Periodic minorants for the fluxonium potential φ² − 2 cos φ − 0.2 cos 2φ

A Josephson junction shunted by an inductor, at zero flux, has H = 4n² + V in units of its charging energy, with V = φ² − 2 cos φ − 0.2 cos 2φ. Here n = −i d/dφ, and φ runs over the whole line. Bound the two lowest levels, E₀ and E₁.

Bounds, including those on π² and E₁ − E₀, are rounded outwards (lower ones down, upper ones up). Gaps come from the printed numbers.

Replacing the cosines by −2.2 leaves an oscillator of frequency 4, so E₀ ≥ −0.20 and E₁ ≥ 3.80. To do better, take a whole number M, put z = cos(φ/M), and keep the first J of the positive terms in φ² = M²[2(1 − z) + (1/3)(1 − z)² + (4/45)(1 − z)³ + …], for |φ| ≤ πM. Neumann cuts at ±πM only lower the levels, so in each parity the lesser of the inner level and the least V outside is a lower bound. With M = 2, V > 37 outside, as π² > 9.8, and J = 1 gives V ≥ −1.6z⁴ − 2.4z² − 8z + 9.8 inside. The inner problem's lowest even and odd states ψ have the sign of a factor G, so μₜ = ∫zᵗGψ dφ are moments of a positive measure (Handy and Bessis). Write (H − E)Gh(z) = GR, with primes for d/dz. Then ∫GRψ dφ = 0 is their recursion.
For E₀, with G = 1 and μ₀ = 1:
  R = (z² − 1)h″ + zh′ + (−1.6z⁴ − 2.4z² − 8z + 9.8 − E)h
  −1.6μₜ₊₄ − 2.4μₜ₊₂ − 8μₜ₊₁ + [0.2(5t² + 49) − E]μₜ − t(t − 1)μₜ₋₂ = 0
  μ₄ = 6.125 − 0.625E − 5μ₁ − 1.5μ₂
  μ₅ = 6.75μ₁ − 0.625Eμ₁ − 5μ₂ − 1.5μ₃
  μ₆ = (−167 + 15E + 120μ₁ + 174μ₂ − 10Eμ₂ − 80μ₃)/16
At E = 0.4,
  h = z⁴ + 0.5z² + 0.2z + 0.28
  h′ = 4z³ + z + 0.2
  h″ = 12z² + 1
  R = −1.6z⁸ − 3.2z⁶ − 8.32z⁵ + 23.752z⁴ − 4.48z³ − 7.572z² − 0.16z + 1.632
R is positive for −1 < z < 1. As h > 0 too, the local energy E + R/h exceeds E, and E₀ > 0.4 (Barta).
For E₁, with G = sin(φ/4) and μ₀ = 1:
  R = (z² − 1)h″ + (2z + 1)h′ + (−1.6z⁴ − 2.4z² − 8z + 10.05 − E)h
  −1.6μₜ₊₄ − 2.4μₜ₊₂ − 8μₜ₊₁ + [0.05(20t² + 20t + 201) − E]μₜ + tμₜ₋₁ − t(t − 1)μₜ₋₂ = 0
  μ₄ = (201 − 20E − 160μ₁ − 48μ₂)/32
  μ₅ = (20 + 241μ₁ − 20Eμ₁ − 160μ₂ − 48μ₃)/32
  μ₆ = (−683 + 60E + 560μ₁ + 786μ₂ − 40Eμ₂ − 320μ₃)/64
At E = 5.66,
  h = z⁶ + z⁵ + 1.4z⁴ + 3z³ + 3.85z² + 2.86z + 1.13
  h′ = 6z⁵ + 5z⁴ + 5.6z³ + 9z² + 7.7z + 2.86
  h″ = 30z⁴ + 20z³ + 16.8z² + 18z + 7.7
  R = −1.6z¹⁰ − 1.6z⁹ − 4.64z⁸ − 15.2z⁷ + 28.87z⁶ + 17.414z⁵ − 25.902z⁴ − 2.894z³ + 6.6095z² − 1.0646z + 0.1207
R is positive for −1 < z < 1, with minimum 0.048 at z ≈ 0.623. Also h > 0, so E₁ > 5.66.

The table has the best bounds found for other M and J too, each with an exactly checked h. Diagonalization guides the choice of M, E and the highest moment, and the times leave out the lower orders run first. The gap is from E₀'s lower bound to its best upper bound, which is given below, relative to E₁ − E₀ ≈ 5.30.

M | J | highest moment in either parity | E₀ ≥ | E₁ ≥ | gap | seconds
2 | 1 | 16 | 0.623 | 5.72 | 0.0072 | 0.2
2 | 2 | 16 | 0.6564 | 5.917 | 8.7×10⁻⁴ | 0.3
3 | 1 | 20 | 0.644 | 5.85 | 0.0032 | 0.4
3 | 3 | 24 | 0.660899 | 5.9567 | 1.8×10⁻⁵ | 0.5
4 | 4 | 32 | 0.6609906 | 5.957842 | 2.8×10⁻⁷ | 1
5 | 8 | 40 | 0.6609908 | 5.957864674 | 2.5×10⁻⁷ | 2

For M = 3 and J = 3 the potential is −6.4z⁶ + 9.6z⁴ − 8.8z³ + 1.8z² − 20.4z + 22. Moments up to z⁸, z¹², z¹⁶, z²⁰ and z²⁴ give E₀ ≥ −0.5, 0.608, 0.6597, 0.66088 and 0.660899.

From above, a Gaussian of variance v, and φ times it, have the energies
  1/v + v − 2 exp(−0.5v) − 0.2 exp(−2v)
  3/v + 3v − 2(1 − v) exp(−0.5v) − 0.2(1 − 4v) exp(−2v)

oscillator states of each parity | v | E₀ ≤ | E₁ ≤
1 | 0.7 | 0.6699 | 6.052
4 | 0.7 | 0.661005 | 5.957962
12 | 0.7 | 0.6609921 | 5.957864701
45 | 0.4 | 0.6609921 | 5.957864701

So the best bounds put the transition energy E₁ − E₀ in [5.29687257, 5.29687391].